How much charge puts ClLi¹⁹⁺'s 4fφ level at −12.5?

An electron in ℝ³ has H = −½Δ − λ(17/r_A + 3/r_B) in atomic units, with A and B fixed 0.2 apart. 4fφ is the lowest level with axial angular momentum 3. We enclose the coupling λ at which its energy is −12.5.

Bounds are rounded outwards (lower ones down, upper ones up), and the denominator ⟨P·WP⟩ is rounded down. Gaps come from the printed bounds.

Put ξ = (r_A+r_B)/0.2, η = (r_B−r_A)/0.2 and ψ = (x+iy)³e^(−0.5ξ)P(ξ,η), with AB along z. Times 2r_Ar_B, the equation becomes LP = λWP, with W = 4ξ + 2.8η ≥ 1.2 and
LP = −(ξ²−1)(P_ξξ − P_ξ) − 8ξ(P_ξ − 0.5P) − (1−η²)(P_ηη − 0.25P) + 8ηP_η.
L is symmetric for the weight [(ξ²−1)(1−η²)]³e^(−ξ), under which ξ and η are independent, with ⟨ξ⟩ = 266/37, ⟨η²⟩ = 1/9, ⟨η⁴⟩ = 1/33, ⟨η⁶⟩ = 5/429 and ⟨η⁸⟩ = 7/1287.

λ is the lowest eigenvalue of this problem, and Temple's bound needs a floor ρ under the second. The values of 1/λ are the eigenvalues of the attraction relative to −½Δ + 12.5. For one charge Z they are (1/5)Z times 1/4 (once), 1/5, 1/6, …, from hydrogen's levels at m = 3. By Weyl's inequality, the sum's second is at most A's second plus B's first. So 1/λ₂ ≤ (17/5)(1/5) + (3/5)(1/4), and ρ = 100/83 will do. Adding the two top ones already gives λ ≥ 1.

L acts as
L(1) = 0.25 + 4ξ − 0.25η²,
L(η) = 8.25η + 4ξη − 0.25η³,
L(η²) = −2 + 18.25η² + 4ξη² − 0.25η⁴,
so P = 11 + 4η + η² has LP = 0.75 + 44ξ + 33η + 16ξη + 15.5η² + 4ξη² − η³ − 0.25η⁴ and WP = 44ξ + 30.8η + 16ξη + 11.2η² + 4ξη² + 2.8η³.
Then ⟨P·LP⟩/⟨P·WP⟩ ≈ 3644.063/3629.912, the mean, is between 1.00389 and 1.0039, so λ ≤ 1.0039. The residual f = LP − WP is
0.75 + 2.2η + 4.3η² − 3.8η³ − 0.25η⁴.
Averaged over η, f² is about 2.00, and its exact coefficients give ⟨f²⟩ ≤ 2.01. The variance is at most ⟨f²/W⟩/⟨P·WP⟩, and W ≥ 1.2 puts that under 2.01/(1.2×3629.912) ≤ 0.000462. Temple's bound, mean − variance/(ρ − mean), is λ ≥ 1.00389 − 0.000462/(100/83 − 1.0039) ≥ 1.0015.

Goerisch's device recovers what W ≥ 1.2 wastes: for any polynomial w, ⟨f²/W⟩ ≤ 2⟨fw⟩ − ⟨Ww²⟩ + ⟨(f−Ww)²⟩/1.2. From 1.68 at w = 0, the best w of degrees (0,1) in ξ and η gives 0.501 (λ ≥ 1.00320), (1,2) gives 0.160 (λ ≥ 1.00367), (1,4) gives 0.114 (λ ≥ 1.00373), (2,6) gives 0.0879 (λ ≥ 1.00376) and (4,8) gives 0.0795 (λ ≥ 1.00378).

At w = 0, dropping any term but the 11 from 11 + 4η + η² leaves [0.86, 1.01] without 4η and [0.9977, 1.0040] without η².

Lehmann's method maximizes Temple's bound over all P of given degrees in ξ and η, still with ρ = 100/83. The small w has the same degrees as P, and the large w, which the gap refers to, one more in ξ and two more in η. Each row raises whichever degree turns out to help more.
degrees | λ ≥ (small w) | λ ≥ (large w) | λ ≤ | gap/λ | time
(0,0) | 0.8770 | 0.9982 | 1.0078 | 0.96% | 2 ms
(0,1) | 1.00056 | 1.00363 | 1.00395 | 0.032% | 3 ms
(0,2) | 1.003648 | 1.003838 | 1.003892 | 0.0054% | 4 ms
(1,2) | 1.003820 | 1.003870 | 1.003886 | 0.0016% | 10 ms
(2,2) | 1.0038496 | 1.0038788 | 1.0038845 | 0.00057% | 20 ms
(3,2) | 1.0038566 | 1.0038812 | 1.0038844 | 0.00032% | 40 ms
(3,3) | 1.0038806 | 1.0038827 | 1.0038841 | 0.00014% | 70 ms
(4,3) | 1.00388274 | 1.00388352 | 1.00388405 | 5.3×10⁻⁵% | 0.1 s
(5,3) | 1.00388343 | 1.00388381 | 1.00388404 | 2.3×10⁻⁵% | 0.2 s

By scaling, charges 17 and 3 at the distance 0.2λ have the energy (−12.5)/λ². By the virial theorem, distance times energy falls as they part, so ClLi¹⁹⁺ at 0.2 has 4fφ above (−12.5)/1.003883 ≥ −12.46.